Barta bounds for the 6hφ level of Be³⁺ beside an antiproton at R = 12

An electron in ℝ³ has H = −½Δ − 4/r_A + 1/r_B in atomic units, with A and B fixed 12 apart. With ξ = (r_A+r_B)/12 and η = (r_B−r_A)/12, 6hφ is ρ³e^(3iφ)f(ξ)g(η), in cylindrical ρ and φ, where f has no node and g has 2 nodes. We enclose its energy E without any integral.

Bounds are rounded outwards (lower ones down, upper ones up). Gaps come from the printed bounds.

For E = −(1/72)p², 2r_Ar_B(H−E) acts on fg as the sum of
X = −(ξ²−1)∂² − 8ξ∂ + p²(ξ²−1) − 36ξ and Y = −(1−η²)∂² + 8η∂ + p²(1−η²) − 60η.
X's lowest eigenvalue α and Y's third β grow with p and cancel at 6hφ, so α + β ≥ 0 at some p proves E ≥ −(1/72)p². Barta's inequality, applied between the nodes, keeps them within the ranges of Xf/f and Yg/g for trial functions with the right numbers of nodes. These ratios have poles unless Xf and Yg vanish at the nodes.

From below, take p = 3.209, t = (ξ−1)/(ξ+1) in [0,1), and f = (ξ+1)^(1.61) e^(−3.209ξ)h(t). Then Xf/f has the term (6.418×5.61 − 36)ξ ≥ 0.00498, and the rest is −16.7730 − 7.4221t − [t(1−t)²h″ + (4 − 11.616t − 5.22t²)h′]/h. Put h = exp(∫v dt) with v = 0.499. That makes the rest
−18.7690 − 1.8747t + 3.1028t² − 0.2490t³,
whose turning and end values are −18.7690 at t = 0, −19.0594 at 0.31 and −17.7899 at 1. Adding the ξ term's 0.00498, α ≥ −19.055.
Put g = (η−0.381)(η−0.754)exp(∫v dη) with v = ℓ + (η−0.381)(η−0.754)(0.227 − 0.094η), where ℓ ≈ 4.6220 − 0.4153η has the least degree that makes Yg vanish at 0.381 and 0.754. Then Yg/g = 10.2977 − 60η − 10.2977η² − (1−η²)(21.2698 − 5.8938η + 3.3360η² − 1.3483η³ + 0.2429η⁴ − 0.0627η⁵ + 0.0088η⁶) + 8η(4.6872 − 0.6999η + 0.3337η² − 0.094η³) − (−30.0755 − 16.4239η + 1.8003η² − 1.1214η³ + 0.376η⁴), the last bracket coming from differentiating the factor (η−0.381)(η−0.754). That is
19.1034 − 0.1849η + 0.2365η² − 0.7546η³ + 1.9651η⁴ − 1.2856η⁵ + 0.2341η⁶ − 0.0627η⁷ + 0.0088η⁸,
whose turning and end values are 23.8357 at η = −1, 19.0570 at 0.41 and 19.2601 at 1. So β ≥ 19.056, α + β ≥ 0.001, and E ≥ −(1/72)(3.209)² ≥ −0.14303. Here and below, coefficients are shown rounded, but each step and value uses the exact ones.

From above, take p = 3.17, and f = (ξ+1)^(1.678) e^(−3.17ξ)h(t). Then Xf/f has the term (6.34×5.678 − 36)ξ ≤ −0.00148, and the rest is −17.351 − 7.850t − [t(1−t)²h″ + (4 − 11.324t − 5.356t²)h′]/h. Put h = exp(∫v dt) with v = 0.471. That makes the rest
−19.235 − 2.738t + 2.966t² − 0.222t³,
whose turning and end values are −19.235 at t = 0, −19.890 at 0.49 and −19.228 at 1. Adding the ξ term's −0.00148, α ≤ −19.22.
Put g = (η−0.38)(η−0.753)exp(∫v dη) with v = ℓ + (η−0.38)(η−0.753)(0.271 − 0.288η), where ℓ ≈ 4.643 − 0.488η has the least degree that makes Yg vanish at 0.38 and 0.753. Then Yg/g = 10.049 − 60η − 10.049η² − (1−η²)(21.407 − 7.094η + 5.546η² − 3.768η³ + 0.862η⁴ − 0.344η⁵ + 0.083η⁶) + 8η(4.721 − 0.878η + 0.597η² − 0.288η³) − (−30.394 − 15.729η + 1.416η² − 1.737η³ + 1.152η⁴)
= 19.036 + 0.588η − 2.628η² + 3.189η³ + 1.228η⁴ − 3.424η⁵ + 0.780η⁶ − 0.344η⁷ + 0.083η⁸,
whose turning and end values are 18.490 at η = −1, 17.156 at −0.78, 19.077 at 0.16, 19.052 at 0.48, 19.053 at 0.59 and 18.508 at 1. So β ≤ 19.08, α + β ≤ −0.14, and E ≤ −(1/72)(3.17)² ≤ −0.1395.

At p = 3.209, α's floor −19.055 becomes −24.20 without the coefficient 0.499. At p = 3.209, β's floor 19.056 becomes 10.55 with the node 0.381 at 0.331, −37.98 with the node 0.381 at 0.431, −84.15 with the node 0.754 at 0.704, −1.77 with the node 0.754 at 0.804, 18.75 without the coefficient 0.227 and 19.074 without the coefficient −0.094. A floor can rise here because the certificate's numbers were rounded. Without (ξ+1)^(1.61), Xf/f would fall like −10.328ξ and give no bound.

Tuning p, the nodes and the polynomials in the two exponents, of the listed degrees in t and η, gives these bounds on E. It starts from a fit to the finite-difference results below. The slack is how far the floors lie under α and β at the true p.
degrees | lower | upper | gap/(−E) | slack under α, β | time
0, 2 | −0.160 | −0.122 | 27% | 5, 0.3 | 70 ms
0, 3 | −0.159 | −0.130 | 20% | 5, 0.04 | 70 ms
1, 4 | −0.1428 | −0.1404 | 1.7% | 0.03, 0.01 | 90 ms
1, 5 | −0.1428 | −0.1406 | 1.5% | 0.03, 0.002 | 0.1 s
2, 6 | −0.142650 | −0.142598 | 0.036% | 0.006, 0.0007 | 0.1 s
3, 8 | −0.1426258 | −0.1426214 | 0.0031% | 8×10⁻⁵, 6×10⁻⁵ | 0.2 s
4, 10 | −0.14262520 | −0.14262497 | 0.00016% | 2×10⁻⁵, 1×10⁻⁵ | 0.2 s

Finite differences, uncertified, give E ≈ −0.142625 and α = −β ≈ −19.11, with g vanishing at η ≈ 0.381 and 0.754.